Effective mass along ∇x from the ground state's density, in a face-centred cubic lattice with space group Fd3̄m

In the infinite continuum, H = −∇² + (∇²√ρ)/√ρ has ground state √ρ, where

ρ = 1 − 0.06 C₁ − 0.5 C₂
C₁ = cos(3x + y + z) + cos(3x + y − z) + cos(3x − y + z) − cos(3x − y − z) + cyclic
C₂ = cos 2x cos 2y cos 2z

For small k along ∇x the lowest band is φ|k|². Bound φ = m/m*, which is also a mean-field condensate's superfluid fraction at this density. “+ cyclic” adds the two images, under x → y → z → x, of all the terms before it in its sum.

Bounds are rounded outwards (lower ones down, upper ones up). Percentages come from the printed numbers.

For periodic u, the state √ρ exp(iκ(x + u)) has energy κ²J, where J = ⟨ρ|∇(x + u)|²⟩ is a mean over the cell. The best u is exact to order κ², so φ = min J. Subdividing the cell proves 0.13 ≤ ρ ≤ 1.52, so φ ≥ 0.13. By Cauchy–Schwarz, any conserved current also gives a lower bound. A uniform one gives φ ≥ 1/⟨1/ρ⟩ ≥ 0.91, and straight streamlines (Leggett) the mean of each line's harmonic mean, φ ≥ 0.92. At fixed x, ρ averages to 1, so no u(x) improves on φ ≤ 1.

Any u has a residual r = ∇·ρ∇(x + u), and correcting it would lower J by exactly ⟨r (−∇·ρ∇)⁻¹ r⟩. Replacing ρ there by its extremes puts the minimum between J − R/0.13 and J − R/1.52, where R = ⟨r (−∇²)⁻¹ r⟩. These 25 waves are needed, with −∇²f = tf:

wave | t | mean square
f₁ = sin(3x + y) cos z + cos(3x − y) sin z | 11 | 1/2
f₂ = sin(x + 3y) cos z − cos(x − 3y) sin z + cos(x + y) sin 3z + sin(x − y) cos 3z | 11 | 1
f₃ = sin 2x cos 2y cos 2z | 12 | 1/8
f₄ = cos(x + y) sin z − sin(x − y) cos z | 3 | 1/2
f₅ = cos 2x sin 2y + cos 2x sin 2z | 8 | 1/2
f₆ = sin 4x | 16 | 1/2
f₇ = cos(3x + 3y) sin z + sin(3x − 3y) cos z + sin(3x + y) cos 3z − cos(3x − y) sin 3z | 19 | 1
f₈ = sin(x + 3y) cos 3z + cos(x − 3y) sin 3z | 19 | 1/2
f₉ = sin 4x sin 2y sin 2z | 24 | 1/8
f₁₀ = cos 2x cos 4y sin 2z + cos 2x sin 2y cos 4z | 24 | 1/4
f₁₁ = cos(5x + y) sin z − sin(5x − y) cos z | 27 | 1/2
f₁₂ = cos(x + 5y) sin z − sin(x − 5y) cos z + cos(x + y) sin 5z − sin(x − y) cos 5z | 27 | 1
f₁₃ = sin 4x cos 4y + sin 4x cos 4z | 32 | 1/2
f₁₄ = sin(5x + 3y) cos z − cos(5x − 3y) sin z + cos(5x + y) sin 3z + sin(5x − y) cos 3z | 35 | 1
f₁₅ = sin(3x + 5y) cos z + cos(3x − 5y) sin z + sin(3x + y) cos 5z + cos(3x − y) sin 5z | 35 | 1
f₁₆ = cos(x + 5y) sin 3z + sin(x − 5y) cos 3z + sin(x + 3y) cos 5z − cos(x − 3y) sin 5z | 35 | 1
f₁₇ = cos 4x sin 4y cos 2z + cos 4x cos 2y sin 4z | 36 | 1/4
f₁₈ = sin 2x sin 4y sin 4z | 36 | 1/8
f₁₉ = cos 6x sin 2y + cos 6x sin 2z | 40 | 1/2
f₂₀ = cos 2x sin 6y + cos 2x sin 6z | 40 | 1/2
f₂₁ = sin(5x + 3y) cos 3z + cos(5x − 3y) sin 3z | 43 | 1/2
f₂₂ = sin(3x + 5y) cos 3z − cos(3x − 5y) sin 3z + cos(3x + 3y) sin 5z + sin(3x − 3y) cos 5z | 43 | 1
f₂₃ = sin 6x cos 2y cos 2z | 44 | 1/8
f₂₄ = sin 2x cos 6y cos 2z + sin 2x cos 2y cos 6z | 44 | 1/4
f₂₅ = sin 4x cos 4y cos 4z | 48 | 1/8

∇x·∇C₁ = −6 f₁ − 2 f₂ and ∇x·∇C₂ = −2 f₃. So u = 0 has r = 0.36 f₁ + 0.12 f₂ + f₃ and R = 0.36²×(1/2)/11 + 0.12²×1/11 + 1²×(1/8)/12 ≈ 0.017617, giving 0.864 ≤ φ ≤ 0.989, which gains nothing from below. Next vary u in f₁, f₂ and f₃.

−∇·(C₁∇f₁) = 12 f₃ − 4 f₅ − 24 f₉ + 12 f₁₀ + 16 f₁₃ + 18 f₁₇ + 20 f₁₉ + 22 f₂₃
−∇·(C₂∇f₁) = (5/8) f₂ − (1/8) f₄ + (9/8) f₈ − (13/8) f₁₁ + (17/8) f₁₄ + (21/8) f₂₁
−∇·(C₁∇f₂) = −24 f₉ + 12 f₁₀ + 16 f₁₃ + 18 f₁₇ − 36 f₁₈ + 20 f₂₀ + 22 f₂₄
−∇·(C₂∇f₂) = (5/4) f₁ − (5/8) f₂ + (1/4) f₄ + (9/8) f₇ + (13/8) f₁₂ + (17/8) f₁₅ − (17/8) f₁₆ + (21/8) f₂₂
−∇·(C₁∇f₃) = 3 f₁ − (1/2) f₄ + (5/2) f₇ − (5/2) f₈ − (7/2) f₁₁ − (7/2) f₁₂ + (9/2) f₁₄ + (9/2) f₁₅ + (9/2) f₁₆ + (11/2) f₂₁ + (11/2) f₂₂
−∇·(C₂∇f₃) = f₆ + 2 f₁₃ + 3 f₂₅

With coefficients c₁, c₂ and c₃, J = 1 − 0.36 c₁ − 0.24 c₂ − 0.25 c₃ + 5.5 c₁² − 0.625 c₁c₂ − 0.18 c₁c₃ + 11.3125 c₂² + 1.5 c₃². Near its minimum, u = 0.035 f₁ + 0.012 f₂ + 0.085 f₃ has J ≈ 0.98168 and
r = −0.0022 f₁ − 0.0048125 f₂ + 0.0052 f₃ − 0.0032375 f₄ − 0.0084 f₅ + 0.0425 f₆ + 0.0195 f₇ + 0.0069375 f₈ − 0.06768 f₉ + 0.03384 f₁₀ − 0.0462875 f₁₁ − 0.0081 f₁₂ + 0.13012 f₁₃ + 0.0601375 f₁₄ + 0.0357 f₁₅ + 0.0102 f₁₆ + 0.05076 f₁₇ − 0.02592 f₁₈ + 0.042 f₁₉ + 0.0144 f₂₀ + 0.0739875 f₂₁ + 0.0438 f₂₂ + 0.0462 f₂₃ + 0.01584 f₂₄ + 0.1275 f₂₅.
Then R ≈ 0.000775 (its largest parts being 34% from f₁₃, 13% from f₁₄ and 8.2% from f₂₁), so 0.9757 ≤ φ ≤ 0.9812. The best u has the symmetry of ∇x·∇ρ, and all such waves up to a cutoff give:

symmetrized waves in u | J ≤ | φ ≥ | φ ≤ | width/(1 − φ) | time
5 with t ≤ 12 | 0.9817 | 0.9758 | 0.9812 | 28% | 1 ms
11 with t ≤ 24 | 0.9816 | 0.9762 | 0.9811 | 25% | 5 ms
26 with t ≤ 44 | 0.98077 | 0.97972 | 0.98068 | 4.9% | 0.9 ms
62 with t ≤ 83 | 0.98061 | 0.98042 | 0.98059 | 0.87% | 9 ms
138 with t ≤ 147 | 0.980569 | 0.980545 | 0.980567 | 0.11% | 6 ms
307 with t ≤ 259 | 0.9805636 | 0.9805613 | 0.9805634 | 0.011% | 42 ms
630 with t ≤ 420 | 0.98056302 | 0.98056283 | 0.98056301 | 0.00093% | 69 ms

So 1.01982227 ≤ m*/m ≤ 1.01982247. Second order in ρ − 1 gives 1 − 0.017617, which is provably too high, by about 9.4% of 1 − φ.

Changing the modulation gives:

ρ | second order | certified φ
1 − 0.03 C₁ − 0.25 C₂ | 0.9956 | [0.9954, 0.9955]
1 + 0.03 C₁ + 0.25 C₂ | 0.9956 | [0.9956, 0.9957]
1 − 0.5 C₂ | 0.9896 | [0.9893, 0.9894]
1 − 0.06 C₁ | 0.9928 | [0.9926, 0.9927]